The mean radius and mean inverse square radius of a muon around an exponentially smeared nucleus, for l = 0

One particle moves in the 3D continuum with H = −½∇² + V, where V = −1/r + (1/r + 1) exp(−2r). Its lowest state with angular momentum l = 0 is ψ, with energy E₀. Enclose the mean radius ⟨r⟩ and the mean inverse square radius ⟨1/r²⟩, using trial functions that are exp(−κr) times a polynomial of n terms. Bounds are rounded outwards. Widths are taken from the printed bounds; other table entries, intermediate steps and diagnostics use unrounded values.

The bound τ is rounded up, except where it multiplies another number. The table's energies E and the margin after “within” are rounded up too.

The exponential terms are positive, so V ≥ −1/r, and the second l = 0 level is at least that Coulomb problem's, β = −1/8.

Take the radial trial function φ = (1 + r)g, with g = exp(−4r/5). Averages over the density g²r² are [rᵏ exp(−μr)] = (256/125)(k + 2)!/(8/5 + μ)^(k + 3). Hφ = hg, with h = −6/(5r) + 7/25 − 8r/25 + (1/r + 2 + r) exp(−2r). The squared norm is 1 + 15/4 + 75/16 = 151/16, while [(1 + r)h] = −24/25 − 23/25 − 3/40 − 3/2 + 64/405 + 64/243 + 160/729 + 1600/19683 ≈ −2.73283 and [h²] ≈ 0.813167. So E ≈ −0.28957, which before rounding leaves the variance σ² ≈ 0.0023116. By Temple and Eckart, φ's angle to ψ has tan θ ≤ τ = σ/(β − E) = 0.048079/0.16457 ≈ 0.293.

A small angle alone does not bound an unbounded A. But expanding ⟨ψ|A|φ⟩ about either state shows that their means differ by at most τ(Δ + Δ_ψ), where Δ and Δ_ψ are the standard deviations of A in φ and ψ. For A = r, φ has ⟨A⟩ = 3315/1208 ≈ 2.744 and ⟨A²⟩ = 45525/4832, so Δ = 1.375. The gap limits ψ's spread: Aψ's excited part has the energy ½⟨A′²⟩, so Δ_ψ² ≤ ⟨A′²⟩/(2(β − E)) ≤ 1.744². So ⟨A⟩ ≤ 2.744 + 0.2921×(1.375 + 1.744) ≈ 3.656. From below, A ≥ 0 is enough (Weinhold): ⟨A⟩ ≥ ⟨ψ|A|φ⟩²/2.744 ≥ (2.744 − 0.2921×1.375)²/(2.744(1 + τ²)) ≈ 1.842.

For A = 1/r², whose variance diverges, Hardy's inequality for l = 0 gives A ≤ 8T. For l = 0, the kinetic energy T obeys T/2 − 1/r ≥ −1, so T ≤ 2(H + 1). The error δ = φ − ψ cos θ has ‖δ‖² ≤ τ²/(1 + τ²) = 0.07864 and, by Temple, ⟨δ|H − E₀|δ⟩ = E − E₀ ≤ σ²/(β − E) = 0.014047. So ⟨δ|T|δ⟩ ≤ 2(0.0140 + 0.0786×0.7104) ≈ 0.140. In φ, ⟨A⟩ = 1552/3775 ≈ 0.4111, and since √⟨A⟩ is a norm, cos θ √⟨A⟩ in ψ is within 1.06 of 0.6412. That gives [0.00, 3.14].

Each row takes the round κ with the least τ, in a range set by a numerical estimate of ⟨r⟩, with round coefficients up to n = 2 and Ritz vectors beyond, all evaluated in exact rationals. The times leave out the search:
n | κ | ms | E | σ | τ | ⟨r⟩ in φ | in ψ | ⟨1/r²⟩ in φ | in ψ
1 | 2/5 | 0.5 | −0.264023 | 0.112 | 0.809 | 3.750 | [0.64, 7.04] | 0.3200 | [0.0, 15.3]
2 | 4/5 | 1 | −0.289571 | 0.0481 | 0.293 | 2.744 | [1.84, 3.66] | 0.4111 | [0.00, 3.14]
3 | 4/5 | 2 | −0.292649 | 0.0117 | 0.0701 | 2.475 | [2.29, 2.69] | 0.5233 | [0.213, 0.976]
4 | 2/3 | 4 | −0.292647 | 0.0114 | 0.0678 | 2.481 | [2.30, 2.69] | 0.5235 | [0.221, 0.959]
6 | 6/5 | 5 | −0.292722 | 0.00518 | 0.0309 | 2.479 | [2.39, 2.58] | 0.5233 | [0.369, 0.705]
8 | 5/4 | 11 | −0.292724 | 0.000183 | 0.00110 | 2.4795 | [2.4766, 2.4828] | 0.5234 | [0.517, 0.530]
12 | 4/3 | 17 | −0.292724 | 7.05×10⁻⁶ | 4.21×10⁻⁵ | 2.47948 | [2.47936, 2.47961] | 0.52340 | [0.52316, 0.52363]

The last intervals are 0.010% and 0.090% of their middles wide. Finite differences (uncertified) give ⟨r⟩ = 2.479 and ⟨1/r²⟩ = 0.5234, and the rest of the spectrum from −0.0958, so β keeps 85% of the gap. The worked φ's true tan θ is 0.10, against 0.30. For ⟨r⟩, the true Δ_ψ is 1.27, against the last row's bound of 1.73.